Seven quantum particles joined as a network of 7 bonds: bounds from springs

Seven distinguishable particles of mass 1 move in the two-dimensional continuum at zero total momentum. They are bonded along 12, 13, 15, 16, 25, 34, 47, and H = Σpᵢ²/2mᵢ + Σ_bonds v(r), with ħ = 1. Bound the ground-state energy E for v = √r and v = r³.

Bounds are rounded outwards (lower ones down, upper ones up), and the constants in their formulas in the safe direction. Percentages come from the printed numbers.

If the kinetic energy is at least Σap², with each p conjugate to its bond, then E is at least the sum of the lowest levels e(a) of ap² + v. The naive split divides each particle's 1/2m equally among its bonds. Any springs kr²/2 on the bonds give a split that wastes nothing: if their ground state has ⟨r²⟩ = D on a bond, then a = kD²/2 and p = Σₗ⟨rₗ·r⟩pₗ/⟨r²⟩ (optimized Hall–Post). In the tables D, a and e are rounded down in turn, and sums count each bond of a row. For k = 1 the normal modes' z = ω² solve (z − 1)(z − 3)(z⁴ − 10z³ + 31z² − 32z + 7) = 0, and are 0.296, 1, 1.49, 3, 3.12, 5.10, so Σω = ΣD ≈ 8.52.
bonds | naive a | D | a
12, 15 | 1/8 + 1/4 = 3/8 | 1.094561 | 0.599031
13 | 1/8 + 1/4 = 3/8 | 1.223775 | 0.748812
16 | 1/8 + 1/2 = 5/8 | 1.305886 | 0.852669
25 | 1/4 + 1/4 = 1/2 | 1.154700 | 0.666666
34 | 1/4 + 1/4 = 1/2 | 1.288719 | 0.830398
47 | 1/4 + 1/2 = 3/4 | 1.357586 | 0.921519

For v = √r, scaling gives e(a) ≥ 1.51575 a^(1/5). The best springs obey k ∝ 1/D^(3/4), solved by iteration (0.05 s) and rounded.
bond | naive e | e at k = 1 | tuned k | D | a | e
12 (×2) | 1.245 | 1.36809 | 1 | 1.10361 | 0.60897 | 1.37260
13 | 1.245 | 1.43054 | 0.88 | 1.30390 | 0.74806 | 1.43025
16 | 1.379 | 1.46819 | 0.82 | 1.43436 | 0.84352 | 1.46503
25 | 1.319 | 1.39768 | 0.96 | 1.17041 | 0.65753 | 1.39383
34 | 1.319 | 1.46044 | 0.83 | 1.41358 | 0.82925 | 1.46003
47 | 1.431 | 1.49117 | 0.78 | 1.53456 | 0.91840 | 1.49016
Summing over bonds gives E ≥ 9.183 (naive), 9.98420 (k = 1) and 9.98450 (tuned k). Parabolas α + 0.293 kr²/2 that touch v lie above it, so envelope theory gives Σα + Σω ≤ 6.522 + 8.025 × √0.293, and E ≤ 10.866. A Gaussian with variances sD has ⟨H⟩ ≤ 2.0062/s + 8.0373 s^(1/4), so E ≤ 10.044 at s = 0.999. Write it as exp(−ρ²/4s). Any function of this hyperradius ρ sees at most −0.66874∇² + 4.3873 √ρ in 12 dimensions, the operator that reproduces those terms, so E ≤ 10.031.
Thus 9.98450 ≤ E ≤ 10.031. Relative to the best upper bound, the three splits fall short by 8.5%, 0.47% and 0.46%, and the envelope misses by 8.3%. Tuning the springs closes under 1% of the gap left at k = 1.

For v = r³, scaling gives e(a) ≥ 2.18746 a^(3/5). The best springs obey k ∝ √D, solved by iteration (0.06 s) and rounded.
bond | naive e | e at k = 1 | tuned k | D | a | e
12 (×2) | 1.214 | 1.60845 | 0.92 | 1.137048 | 0.594723 | 1.60150
13 | 1.214 | 1.83892 | 0.96 | 1.248986 | 0.748783 | 1.83888
16 | 1.649 | 1.98796 | 0.99 | 1.315107 | 0.856105 | 1.99276
25 | 1.443 | 1.71508 | 0.94 | 1.195228 | 0.671427 | 1.72242
34 | 1.443 | 1.95664 | 0.98 | 1.302143 | 0.830832 | 1.95725
47 | 1.840 | 2.08277 | 1 | 1.358321 | 0.922517 | 2.08412
Summing over bonds gives E ≥ 10.017 (naive), 12.79827 (k = 1) and 12.79843 (tuned k). Parabolas α + 2.72 kr²/2 that touch v lie below it, so envelope theory gives Σα + Σω ≥ −2.305 + 8.351 × √2.72, and E ≥ 11.467. A Gaussian with variances sD has ⟨H⟩ ≤ 2.0878/s + 36.489 s^(3/2), so E ≤ 12.852 at s = 0.271. Functions of its hyperradius see at most −0.69594∇² + 0.82731 ρ³ in 12 dimensions, so E ≤ 12.837.
Thus 12.79843 ≤ E ≤ 12.837. Relative to the best upper bound, the three splits fall short by 22%, 0.30% and 0.30%, and the envelope misses by 11%. Tuning the springs closes under 1% of the gap left at k = 1.